Raising a lower bound for paired electrons, a few operators at a time: 6 electrons in 5 orbitals of aniline

Aniline (C₆H₇N, SMILES Nc1ccccc1, with its heavy atoms numbered from the left). Bond lengths in Å: C3–C4, C6–C7 1.38; C4–C5, C5–C6, C2–C7 1.39. We keep 6 electrons in 5 localized RHF/6-31G orbitals, and freeze the other 44. Filled in the mean field: 1 = sp(N), 2 = π(C2–C7–C6), 3 = πy(C4–C5–C6). Empty: 4 = πy*(C3–C4–C5), 5 = πy*(C5–C6–C7).

We keep only the states in which every orbital is empty or holds a pair (seniority zero), so that each orbital is a pseudospin. Let b_p remove the pair from orbital p, and n_p = b_p†b_p. Operators on different orbitals commute, b_p b_p = 0 and b_p b_p† = 1 − n_p. Then H = Σ ε_p n_p + Σ_(p<q) [V_pq n_p n_q + K_pq (b_p†b_q + b_q†b_p)], where ε is the energy of a pair, V the repulsion of two pairs and K the exchange integral. It is defined by these rounded values, in millihartree, and any others are zero.
ε1 = −2954, ε2 = −2982, ε3 = −2694, ε4 = −1729, ε5 = −2122
V12 = 836, V13 = 568, V14 = 635, V15 = 635, V23 = 965, V24 = 881, V25 = 1274, V34 = 1250, V35 = 1250, V45 = 1004
K12 = 4, K13 = 2, K14 = 2, K15 = 2, K23 = 26, K24 = 22, K25 = 73, K34 = 69, K35 = 69, K45 = 31

E₀ is the lowest energy of this H for 3 pairs. Leaving out states can only raise the energy, so a lower bound for this H is not one for the whole active space. ⟨H⟩ is linear in the moments, the expectation values of normal-ordered products. As H is real, we can take the state to be real, so that a product and its adjoint have the same moment. Minimizing ⟨H⟩ over all values of the moments that meet a chosen set of necessary conditions is a semidefinite program, and gives a lower bound (the moment or sum-of-squares hierarchy, or bootstrap).

The conditions that we impose are:
- Products of occupations have the moments of some probability distribution over determinants with 3 pairs. Any other moment has the box bounds ±0.5.
- The square O†O has ⟨O†O⟩ ≥ 0 for every real combination O of the operators in a chosen basis, so that their moment matrix ⟨A†B⟩ is positive semidefinite. The basis can hold products of b, b† and n on up to two orbitals. The matrix has a block for each change in the number of pairs: b (with nb), b† (with nb†), b†b (with 1, n and nn), bb and b†b†. A moment enters the program when it first appears in H or in a condition, so a larger basis can bring new unknowns. So we test a candidate on the known part of its matrix, leaving out the operators whose products with it are new moments.

This H is small enough to diagonalize, so we do that first. To make a trial state, we take the main kets of the exact lowest state, and optimize and round their amplitudes. This trial state, which we don't normalize, gives an upper bound. Its kets list the orbitals that hold a pair.
ψ = 100|1 2 3⟩ − 7|1 2 4⟩ − 7|1 2 5⟩ − 7|1 3 5⟩ − |1 3 4⟩
Its energy is U ≈ −6276.069, and its correlation energy, counted from its first ket, is 15.1. The orbitals hold 2.00, 1.99, 1.98, 0.01 and 0.02 electrons. By the gap we mean U minus the lower bound, and by a gain or loss a rise or fall of the lower bound. We also use E₀ to judge our progress and decide when to stop.

We start with these operators in the basis:
Block b: b1, b2, b3, b4, b5
The bound is then −6302.24.

At each step we look for single operators or small groups that would rule out the current minimizer, and shortlist them, mainly by cheap estimates that use ψ. We try each candidate by solving again, and keep the one that raises the bound most per operator. Those that we show or work through are picked afterwards: the winner, and a sample that favours large gains and violations. Choices are made before rounding, and ties or very near ties are broken arbitrarily. Gains, losses and computed bounds follow from the rounded gaps, so a very small gain or loss shows as zero. Moments, matrix entries, weights and other diagnostics are each rounded from unrounded values, so they can disagree in the last digits, or show as zero when small. Numbers are computed in floating point unless they are called proved. Proved bounds are rounded outwards, and the windows between them come from the printed numbers, as do percentages. By the minimizer we mean the optimal moments, taken near their analytic centre if they aren't unique.

In tables, O combines the new operators, and perhaps some already in the basis, so that its square has a negative average at the minimizer.

Steps 1 to 4, showing only what we keep:
step | gap | add | O | ⟨O†O⟩ | in ψ | gain
1 | 26.17 | n2b3 | b3 − 0.9 n2b3 + 0.4 b2 | −0.23 | 0.18 | 16.14
2 | 10.03 | n1b2 | b2 − 0.9 n1b2 + 0.4 b1 | −0.23 | 0.17 | 3.59
3 | 6.44 | n3b2 | b3 + n1b2 − 0.9 n2b3 − 0.9 n3b2 | −0.19 | 0.045 | 3.04
4 | 3.40 | n1b3 | b3 − 0.9 n1b3 + 0.4 b1 | −0.23 | 0.17 | 1.68

The dual solution is a certificate: it writes ⟨H⟩ as the bound plus nonnegative terms, such as weighted squares. A term's slack is its value in ψ, so the slacks add up to the gap and show where the bound, or ψ, falls short. In a tight certificate, an operator's square can therefore have a large weight only if the operator nearly annihilates ψ. A certificate's split into squares isn't unique, so squares that we quote in different places can come from different splits. If a square averages to −v at the minimizer, forcing it up to zero should raise the bound by about kv²/2, where k is its stiffness. A new operator often gains more than that, since it allows other squares too. One extra solve gives the stiffness of every square: 1/k = gᵀ(∇²Φ)⁻¹g, where g is the gradient of that average with respect to the independent moments, and Φ = −μ Σ log det is the interior-point solver's barrier, summed over the blocks and scalar inequalities, at the central path's point with μ = gap/200.

Step 5. The gap is 1.723. We try 22 candidates, and show 10.
(a) The minimizer has ⟨n2n4⟩ = 0 (0.005 in ψ), ⟨n2b3†b4⟩ = −0.081 (−0.069 in ψ; coefficient 0 in ⟨H⟩) and ⟨n2n3⟩ = 0.99. For O = n2b4 + 0.1 n2b3,
⟨O†O⟩ = ⟨n2n4⟩ + 0.01⟨n2n3⟩ + 0.2⟨n2b3†b4⟩ = 0.0000 + 0.0099 − 0.0162 = −0.0063, against 0.00089 in ψ.
Adding n2b4 would bring in the new moments ⟨n2b1†b4⟩, ⟨n2b4†b5⟩ and ⟨n1n2b3†b4⟩, and give the enlarged matrix the lowest eigenvalue −0.011, whose eigenvector's square has stiffness 24000, which suggests a gain of 1.5. It gains 0.712.
(b) The minimizer has ⟨b2†b3⟩ = −0.0018 (0.006 in ψ; coefficient 52 in ⟨H⟩, counting every term with this moment), ⟨n2⟩ = 0.991 (0.995 in ψ), ⟨n3⟩ = 0.991, ⟨n5⟩ = 0.01, ⟨n2n3⟩ = 0.9891, ⟨n2b3†b5⟩ = −0.070 and ⟨n3b2†b5⟩ = −0.076. For O = n2b3† + n3b2† + 0.1 b5†,
⟨O†O⟩ = [⟨n2⟩ − ⟨n2n3⟩] + [⟨n3⟩ − ⟨n2n3⟩] + 0.01[1 − ⟨n5⟩] + 2⟨b2†b3⟩ + 0.2⟨n2b3†b5⟩ + 0.2⟨n3b2†b5⟩ = 0.0019 + 0.0019 + 0.0099 − 0.0036 − 0.0140 − 0.0152 = −0.0191, against 0.0079 in ψ.
Adding b5†, n2b3† and n3b2† would give eigenvalue −0.011 and stiffness 37000, so we expect 2.2, except that a gain can't exceed the gap. They gain 0.812.
Gains from other candidates: b4†b3, n1n4 and n2n4 → 0.707; b4†b3 and n2n4 → 0.706; b5†b4 and n5 → 0.557; n2b1 → 0.025; n3b5 → 0.154; b4†, b5† and n2b3† → 0.539; n4b5† and n5b4† → 0.630; b2b3 and b2b4 → 0.712.
We keep n2b4. To see why n2b4 and n2b3 go together, note that n2b4|1 2 4⟩ = n2b3|1 2 3⟩. These kets have amplitudes −7 and 100 in ψ, so they cancel in n2b4 + 0.07 n2b3. Its square averages to 0 in ψ, against 0.0048 for n2b4 alone. The new certificate has n2b4 in the square of n2b4 − 0.46 b4 + 0.19 b2 + 0.06 n2b3 + …, with weight 1455.

Step 6. The gap is 1.011. We try 25 candidates, and show 9.
Terms with most slack, taking at most one from each block: the square of b5 + 0.9 n1b3 + 0.87 b2 + 0.75 b4 + … with weight 231 has 0.76.
The minimizer has ⟨b2†b3⟩ = −0.007 (0.006 in ψ; coefficient 52 in ⟨H⟩), ⟨n2⟩ = 0.990, ⟨n3⟩ = 0.993, ⟨n2n3⟩ = 0.984, ⟨n3n5⟩ = 0.01, ⟨n2b3†b5⟩ = −0.070 and ⟨n3b2†b5⟩ = −0.08. For O = n2b3† + 0.9 n3b2† + 0.1 n3b5†,
⟨O†O⟩ = [⟨n2⟩ − ⟨n2n3⟩] + 0.81[⟨n3⟩ − ⟨n2n3⟩] + 0.01[⟨n3⟩ − ⟨n3n5⟩] + 1.8⟨b2†b3⟩ + 0.2⟨n2b3†b5⟩ + 0.18⟨n3b2†b5⟩ = 0.0060 + 0.0073 + 0.0098 − 0.0126 − 0.0140 − 0.0144 = −0.0179, against 0.0072 in ψ.
Adding n2b3†, n3b2† and n3b5† would give eigenvalue −0.011 and stiffness 40000, so we expect 2.4, except that a gain can't exceed the gap. They gain 0.398.
Other candidates:
add | lowest eigenvector of the enlarged matrix | eigenvalue −v | eigenvector's square in ψ | k | kv²/2 | gain
b2†b1, b3†b1, b5†b1 | 0.7 b3†b1 + 0.7 b2†b1 + 0.1 b5†b1 | −0.010 | 0.0034 | 38000 | 1.9 | 0.378
n2b5 | 0.8 n2b5 + 0.5 b5 + 0.06 n2b3 + 0.04 b3 + … | −0.0064 | 0.00005 | 2700 | 0.055 | 0.040
n3b4 | 0.9 n3b4 + 0.5 b4 + 0.03 n3b2 + … | −0.00091 | 0.00038 | 260000 | 0.11 | 0.181
n5b4 | 0.7 b4 − 0.5 n5b4 − 0.5 n2b4 − 0.2 b5 | −0.00026 | 0.000085 | 3000000 | 0.10 | 0.179
b2†, n1b3†, n3b5† | 0.7 n1b3† + 0.7 b2† + 0.1 n3b5† | −0.010 | 0.0034 | 37000 | 1.9 | 0.377
b2†, n2b3†, n3b5† | 0.7 n2b3† + 0.7 b2† + 0.1 n3b5† | −0.010 | 0.0034 | 39000 | 2.0 | 0.388
b2b3, b3b4 | b3b4 + 0.024 b2b3 | −0.00056 | 0.00020 | 670000 | 0.11 | 0.153
b1†b3†, b2†b3† | 0.7 b1†b3† + 0.7 b2†b3† | −0.0077 | 0 | 14 | <0.001 | 0.000
We keep n3b4. The new certificate has n3b4 in the square of n3b4 − 0.51 n2b4 − 0.23 b4 − 0.15 n1b3 + …, with weight 937.

Step 7. The gap is 0.830. We try 24 candidates, and show 8.
(a) The minimizer has ⟨n2n5⟩ = 0.0014 (0.0048 in ψ), ⟨n2n3⟩ = 0.98 and ⟨n2b3†b5⟩ = −0.070. For O = b2b5 + 0.07 b2b3,
⟨O†O⟩ = ⟨n2n5⟩ + 0.0049⟨n2n3⟩ + 0.14⟨n2b3†b5⟩ = 0.0014 + 0.0048 − 0.0098 = −0.0036, against 0 in ψ.
Adding b2b3 and b2b5 would give eigenvalue −0.0036 and stiffness 6400, so we expect 0.041. They gain 0.032.
(b) The minimizer has ⟨n1b2†b3⟩ = −0.008 (0.006 in ψ; coefficient 0 in ⟨H⟩), ⟨n1⟩ = 1.000, ⟨n1n2⟩ = 0.990, ⟨n1n3⟩ = 0.994, ⟨n1n5⟩ = 0.01, ⟨n1b2†b5⟩ = −0.08 and ⟨n1b3†b5⟩ = −0.070. For O = b3†b1 + 0.9 b2†b1 + 0.1 b5†b1,
⟨O†O⟩ = [⟨n1⟩ − ⟨n1n3⟩] + 0.81[⟨n1⟩ − ⟨n1n2⟩] + 0.01[⟨n1⟩ − ⟨n1n5⟩] + 1.8⟨n1b2†b3⟩ + 0.2⟨n1b3†b5⟩ + 0.18⟨n1b2†b5⟩ = 0.0060 + 0.0081 + 0.0099 − 0.0144 − 0.0140 − 0.0144 = −0.0188, against 0.0073 in ψ.
Adding b2†b1, b3†b1 and b5†b1 would give eigenvalue −0.011 and stiffness 40000, so we expect 2.4, except that a gain can't exceed the gap. They gain 0.403.
(c) The minimizer has ⟨n1b2†b3⟩ = −0.008 (0.006 in ψ; coefficient 0 in ⟨H⟩). For A = n1b3†, B = b2† and C = n3b5†,
⟨A†A⟩ = ⟨n1⟩ − ⟨n1n3⟩ = 0.006
⟨A†B⟩ = ⟨n1b2†b3⟩ = −0.008, ⟨B†B⟩ = 1 − ⟨n2⟩ = 0.010
⟨A†C⟩ = ⟨n1b3†b5⟩ = −0.07, ⟨B†C⟩ = ⟨n3b2†b5⟩ = −0.08, ⟨C†C⟩ = ⟨n3⟩ − ⟨n3n5⟩ = 0.98
So O = A + 0.9B + 0.1C has ⟨O†O⟩ = −0.019, against 0.0072 in ψ.
Adding b2†, n1b3† and n3b5† would give eigenvalue −0.011 and stiffness 40000, so we expect 2.4, except that a gain can't exceed the gap. They gain 0.401.
Gains from other candidates: b5†b3 and n2n5 → 0.032; n2b5 → 0.032; b2†, b3† and n3b5† → 0.400; n1b2†, n2b3† and n2b5† → 0.400; n1b3†, n3b2† and n3b5† → 0.403.
We keep b2†b1, b3†b1 and b5†b1. Note that b3†b1|1 2 5⟩ = b5†b1|1 2 3⟩. These kets have amplitudes −7 and 100 in ψ, so they cancel in b3†b1 + 0.07 b5†b1. Its square averages to 0.0049 in ψ, against 0.010 for b3†b1 alone. The new certificate has b5†b1 in the square of b3†b1 + 0.8 b2†b1 + 0.13 b5†b1, with weight 24.

Step 8. The gap is 0.427. We try 22 candidates, and show 9.
Terms with most slack: the square of b5 + 0.6 b4 − 0.47 n2b4 + 0.15 b3 + … with weight 655 has 0.23; the square of b3†b1 + 0.8 b2†b1 + 0.13 b5†b1 with weight 24 has 0.15.
(a) The minimizer has ⟨n3n5⟩ = 0.0086 (0.005 in ψ), ⟨n5⟩ = 0.0102, ⟨n1n3⟩ = 0.99 and ⟨n1b3†b5⟩ = −0.068. For O = b5 − 0.8 n3b5 + 0.07 n1b3,
⟨O†O⟩ = ⟨n5⟩ + 0.64⟨n3n5⟩ + 0.0049⟨n1n3⟩ − 1.6⟨n3n5⟩ + 0.14⟨n1b3†b5⟩ = 0.0102 + 0.0055 + 0.0049 − 0.0138 − 0.0095 = −0.0027, against 0.00022 in ψ.
Adding n3b5 would bring in the new moments ⟨n3b1†b5⟩, ⟨n1n3b2†b5⟩ and ⟨n2n3b4†b5⟩, and give eigenvalue −0.0018 and stiffness 43000, so we expect 0.070. It gains 0.086.
(b) The minimizer has ⟨n2n5⟩ = 0.0016 (0.0048 in ψ), ⟨n2n3⟩ = 0.98 and ⟨n2b3†b5⟩ = −0.067. For O = b2b5 + 0.07 b2b3,
⟨O†O⟩ = ⟨n2n5⟩ + 0.0049⟨n2n3⟩ + 0.14⟨n2b3†b5⟩ = 0.0016 + 0.0048 − 0.0094 = −0.0030, against 0 in ψ.
Adding b2b3 and b2b5 would give eigenvalue −0.0030 and stiffness 16000, so we expect 0.072. They gain 0.080.
(c) For O = n2b5 + 0.07 n2b3,
⟨O†O⟩ = ⟨n2n5⟩ + 0.0049⟨n2n3⟩ + 0.14⟨n2b3†b5⟩ = 0.0016 + 0.0048 − 0.0094 = −0.0030, against 0 in ψ.
Adding n2b5 would bring in the new moments ⟨n2b1†b5⟩, ⟨n1n2b3†b5⟩ and ⟨n2n3b4†b5⟩, and give eigenvalue −0.0048 and stiffness 6200, so we expect 0.071. It gains 0.080.
Gains from other candidates: b3†b5 and n1n3 → 0.081; n2b1 → 0.026; n3b1 → 0.011; b1†, n3b1† and n2b3† → 0.000; n2b1†, n3b1† and n2b3† → 0.000; n3b5† and n5b3† → 0.084.
We keep n3b5. Note that n3b5|1 3 5⟩ = n3b2|1 2 3⟩. These kets have amplitudes −7 and 100 in ψ, so they cancel in n3b5 + 0.07 n3b2. Its square averages to 0 in ψ, against 0.0048 for n3b5 alone. The new certificate has n3b5 in the square of n3b5 − 0.54 b5 − 0.22 n3b4 + 0.07 n3b2 + …, with weight 1263.

Step 9. The gap is 0.341. We try 24 candidates, and show 9.
Slack in each block or other part of the certificate, leaving out any that rounds to zero: b†b 0.062, b 0.279.
add | eigenvector | −v | in ψ | k | kv²/2 | gain
1, n1 | 0.6 b2†b1 − 0.5 n1 + 0.3 b3†b1 + 0.5 + … | −0.0044 | 0.00070 | 2700 | 0.026 | 0.021
b1†b3, b2†b3 | 0.7 b1†b3 + 0.7 b2†b3 − 0.3 b2†b1 + 0.06 b3†b1 | −0.012 | 0.0025 | 5.7 | <0.001 | 0.001
n1b5 | 0.8 n1b5 + 0.5 b5 + 0.3 n3b5 + 0.05 b2 + … | −0.000046 | 0.00027 | 3500000 | 0.004 | 0.008
n2b1 | 0.5 n2b1 − 0.5 b1 + 0.4 b3 − 0.3 n1b3 + … | −0.0059 | 0.0019 | 28 | <0.001 | 0.026
n5b2 | b5 − 0.2 n5b2 + 0.1 n1b2 − 0.1 n3b2 + … | −0.000059 | 0.00018 | 4500000 | 0.008 | 0.009
n5b3 | 0.7 b5 − 0.4 n5b3 − 0.4 n2b3 + 0.2 b3 + … | −0.00034 | 0.000039 | 860000 | 0.050 | 0.046
n1b2†, n2b1† | 0.9 n2b1† + 0.5 n1b2† | −0.0030 | 0.0013 | 2100 | 0.009 | 0.019
b2†b3†, b2†b5† | 0.7 b2†b3† + 0.7 b2†b5† | −0.00052 | 0.000044 | 270000 | 0.037 | 0.038
b3†b4†, b3†b5† | 0.7 b3†b4† − 0.7 b3†b5† | −0.00011 | 0.000002 | 2400000 | 0.015 | 0.017
We keep n5b3.

Step 10. The gap is 0.295. We try 23 candidates, and show 7.
Terms with most slack: the square of b4 + 0.77 b5 − 0.77 n2b4 + 0.33 b3 + … with weight 406 has 0.15; the square of b2†b1 + 0.23 b3†b1 + 0.09 b5†b1 with weight 110 has 0.08.
add | eigenvector | −v | in ψ | k | kv²/2 | gain
b1†b5, b3†b5 | 0.7 b1†b5 + 0.7 b3†b5 + 0.08 b3†b1 + … | −0.025 | 0.0022 | 15 | 0.005 | 0.004
n5 | 0.7 b3†b1 + 0.7 n5 + 0.05 b5†b1 | −0.020 | 0.0070 | 14 | 0.003 | 0.002
n3n5 | 0.7 b3†b1 + 0.7 n3n5 + 0.05 b5†b1 | −0.022 | 0.0048 | 14 | 0.003 | 0.003
n2b1 | 0.6 b3 − 0.5 n2b1 + 0.5 b1 − 0.4 n1b3 + … | −0.011 | 0.0015 | 41 | 0.002 | 0.028
n5b1 | 0.7 n5b1 + 0.6 n5b3 + 0.3 b3 − 0.3 n1b3 + … | −0.027 | 0.0062 | 10 | 0.004 | 0.004
n1b2†, n2b1† | 0.9 n2b1† + 0.5 n1b2† | −0.0028 | 0.0012 | 2200 | 0.009 | 0.016
b2b3, b2b5, b3b5 | 0.7 b2b5 + 0.7 b3b5 + 0.1 b2b3 | −0.0025 | <0.00001 | 42000 | 0.13 | 0.035
We keep n2b1. The new certificate has n2b1 in the square of n1b2 − b2 + 0.43 n2b4 + 0.03 n2b1 + …, with weight 128.

Step 11. The gap is 0.267. We try 24 candidates, and show 10.
add | eigenvector | −v | in ψ | k | kv²/2 | gain
b2†b5, n3, b3†b5 | 0.7 b3†b5 + 0.7 b2†b5 + 0.1 n3 | −0.0025 | 0.00005 | 45000 | 0.14 | 0.040
b2†b5, b3†b5, n2n3 | 0.7 b3†b5 + 0.7 b2†b5 + 0.1 n2n3 | −0.0026 | <0.00001 | 46000 | 0.16 | 0.045
n3b1 | 0.4 b5 + 0.4 b4 + 0.4 n2b4 − 0.3 n3b1 + … | −0.0018 | 0.0012 | 1000 | 0.002 | 0.005
n4b3 | 0.7 b4 − 0.4 n2b3 − 0.4 n4b3 − 0.4 n5b3 + … | −0.000034 | 0.000047 | 24000000 | 0.014 | 0.012
n4b5 | 0.6 b5 − 0.5 b4 − 0.5 n4b5 − 0.4 n3b5 + … | −0.000025 | 0.000029 | 26000000 | 0.008 | 0.012
n5b2 | 0.5 b5 + 0.5 n2b3 + 0.5 n5b3 − 0.2 n5b2 + … | −0.00010 | 0.00011 | 2000000 | 0.010 | 0.017
n5b4 | 0.8 b4 − 0.5 n5b4 − 0.2 b5 − 0.1 n2b4 + … | −0.000010 | 0.000026 | 51000000 | 0.003 | 0.011
b2b3, b2b5, b3b5 | 0.7 b2b5 + 0.7 b3b5 + 0.1 b2b3 | −0.0026 | <0.00001 | 44000 | 0.15 | 0.047
b1†b3†, b2†b3† | 0.7 b1†b3† − 0.7 b2†b3† | −0.0026 | 0 | 97 | <0.001 | 0.000
b3†b4†, b3†b5† | 0.7 b3†b4† − 0.7 b3†b5† | −0.000053 | 0.0000042 | 6100000 | 0.009 | 0.010
We keep n5b2. The new certificate has n5b2 in the square of b5 + 0.14 b3 − 0.14 n1b3 − 0.08 n5b2 + …, with weight 754.

Step 12. The gap is 0.250. We try 23 candidates, and show 8.
add | eigenvector | −v | in ψ | k | kv²/2 | gain
1, n1 | 0.6 n1 − 0.5 b2†b1 − 0.3 b3†b1 − 0.6 + … | −0.00069 | 0.00076 | 16000 | 0.004 | 0.007
n5 | 0.9 b2†b1 + 0.3 n5 + 0.3 b3†b1 + 0.09 b5†b1 | −0.0012 | 0.0019 | 620 | <0.001 | 0.001
n1b5 | 0.9 n1b5 + 0.2 n1b2 − 0.2 n5b2 + 0.1 n3b5 + … | −0.000020 | 0.00012 | 390000 | <0.001 | 0.002
n3b1 | 0.4 b5 + 0.4 b4 + 0.4 n2b4 − 0.3 n3b1 + … | −0.0015 | 0.0011 | 1800 | 0.002 | 0.005
n4b5 | 0.6 b5 − 0.5 n3b5 − 0.5 n4b5 − 0.5 b4 + … | −0.000026 | 0.000028 | 27000000 | 0.009 | 0.013
b2b3, b2b5 | b2b5 + 0.07 b2b3 | −0.000048 | 0.0000058 | 3000000 | 0.003 | 0.004
b2b3, b2b5, b3b5 | 0.7 b2b5 + 0.7 b3b5 + 0.1 b2b3 | −0.0023 | <0.00001 | 42000 | 0.11 | 0.034
b3†b4†, b3†b5† | 0.7 b3†b4† − 0.7 b3†b5† | −0.000051 | 0.0000052 | 7500000 | 0.010 | 0.012
We keep n4b5.

Step 13. The gap is 0.237. We try 23 candidates, and show 7.
Slack by part: b†b 0.076, b 0.161.
add | eigenvector | −v | in ψ | k | kv²/2 | gain
1, n1 | 0.6 n1 − 0.5 b2†b1 − 0.3 b3†b1 − 0.6 + … | −0.00066 | 0.00072 | 16000 | 0.003 | 0.006
n5, n1n5 | 0.7 b2†b1 + 0.5 n5 − 0.4 n1n5 + 0.3 b3†b1 + … | −0.0028 | 0.00081 | 350 | 0.001 | 0.001
n2n5 | 0.8 b2†b1 + 0.5 n2n5 + 0.3 b3†b1 + 0.08 b5†b1 | −0.0021 | 0.0021 | 310 | 0.001 | 0.001
n3b1 | 0.4 b5 + 0.4 b4 + 0.4 n2b4 − 0.3 n3b1 + … | −0.0017 | 0.0012 | 1300 | 0.002 | 0.005
n5b1 | 0.5 n1b3 + 0.4 n1b2 − 0.4 n5b1 − 0.4 b2 + … | −0.0015 | 0.00093 | 340 | <0.001 | 0.001
b2b3, b2b5, b3b5 | 0.7 b3b5 + 0.7 b2b5 + 0.1 b2b3 | −0.0022 | <0.00001 | 39000 | 0.094 | 0.022
b2†b3†, b3†b4†, b3†b5† | 0.7 b2†b3† + 0.5 b3†b5† − 0.5 b3†b4† | −0.00010 | 0.000007 | 750000 | 0.004 | 0.005
We keep b2b3, b2b5 and b3b5. Note that b3b5|1 3 5⟩ = b2b3|1 2 3⟩. These kets have amplitudes −7 and 100 in ψ, so they cancel in b3b5 + 0.07 b2b3. Its square averages to 0 in ψ, against 0.0048 for b3b5 alone. The new certificate has b2b3 in the square of b3b5 + 0.33 b2b5 + 0.1 b2b3, with weight 209.

With 17 operators added, the bound is −6276.284 and the gap is 0.215. We stop here to keep the program small.

Gains from completing one block: b†b → 0.087; b → 0.007; b† → 0.087; bb → 0.007; b†b† → 0.083.
Putting every allowed operator into the basis would leave a gap of 0.128.

A cheaper search takes the candidate with the highest score per operator at each step, without trying the others. Let −v be the lowest eigenvalue that the candidate's block would have at the minimizer, and s the average in ψ of that eigenvector's square. From the same start, each score picks up to 13 operators, and stops sooner if it finds no candidate that fits. These are its picks, and the gap after each:
By the violation v: b1†, b2† and b3† → 1.990; b5† → 1.590; b4† → 1.301; n3b2† → 0.652; n3b2 → 0.287; n3b4 → 0.182; n3b4† → 0.135; n3b5 → 0.134; n3b5† → 0.132.
By the relative violation v/(v + s): n5b4 → 25.89; n5b3 → 25.46; n1b2 → 21.68; n5b1 → 21.68; n2b1 → 21.67; b1†b2† and b2†b3† → 21.67; b1†b5† and b3†b5† → 19.96; b2†b5† → 1.718; b1†b3† → 1.718; b4†b5† → 1.604; n2b5 → 1.039.
By their product v²/(v + s): b1†, b2† and b3† → 1.990; b5† → 1.590; b4† → 1.301; n2b3† and n3b2† → 0.518; n3b2 → 0.287; n2b3 → 0.265; n2b5 → 0.152; n2b5† → 0.135; n3b5 → 0.128; n3b5† → 0.128.
The search above left 0.250 after 13 operators.

The sum-of-squares certificate for the conditions that we chose, rounded to rational numbers and verified in exact arithmetic, proves E₀ ≥ −6276.284. These are some of its main squares:
weight | operator | slack
1751 | n2b4 − 0.53 b4 − 0.09 n3b4 + 0.08 n2b3 + … | 0.040
1207 | b3 − 0.85 n1b3 + 0.32 n3b4 + 0.21 n3b5 + … | 0.037
889 | b5 − 0.39 n3b5 − 0.29 n5b2 − 0.23 n4b5 + … | 0.049
569 | b4 − 0.42 n3b4 + 0.29 n3b5 + 0.25 n4b5 + … | 0.038
250 | n3b4 − 0.64 n3b5 + 0.23 n4b5 − 0.07 n1b3 + … | 0.002
214 | b2 − 0.96 n1b2 − 0.17 n5b3 + 0.15 n1b3 + … | 0.004
Note that b3|1 2 3⟩ = n1b3|1 2 3⟩. So this ket of ψ is annihilated by b3 − n1b3. Its square averages to 0 in ψ, against 1.0 for b3 alone.

With the trial state, we have proved −6276.284 ≤ E₀ ≤ −6276.068, a window of 0.216, or 1.4% of ψ's correlation energy. Our earlier diagonalization gave E₀ ≈ −6276.197, so the lower bound is off by 0.087 and the upper by 0.129.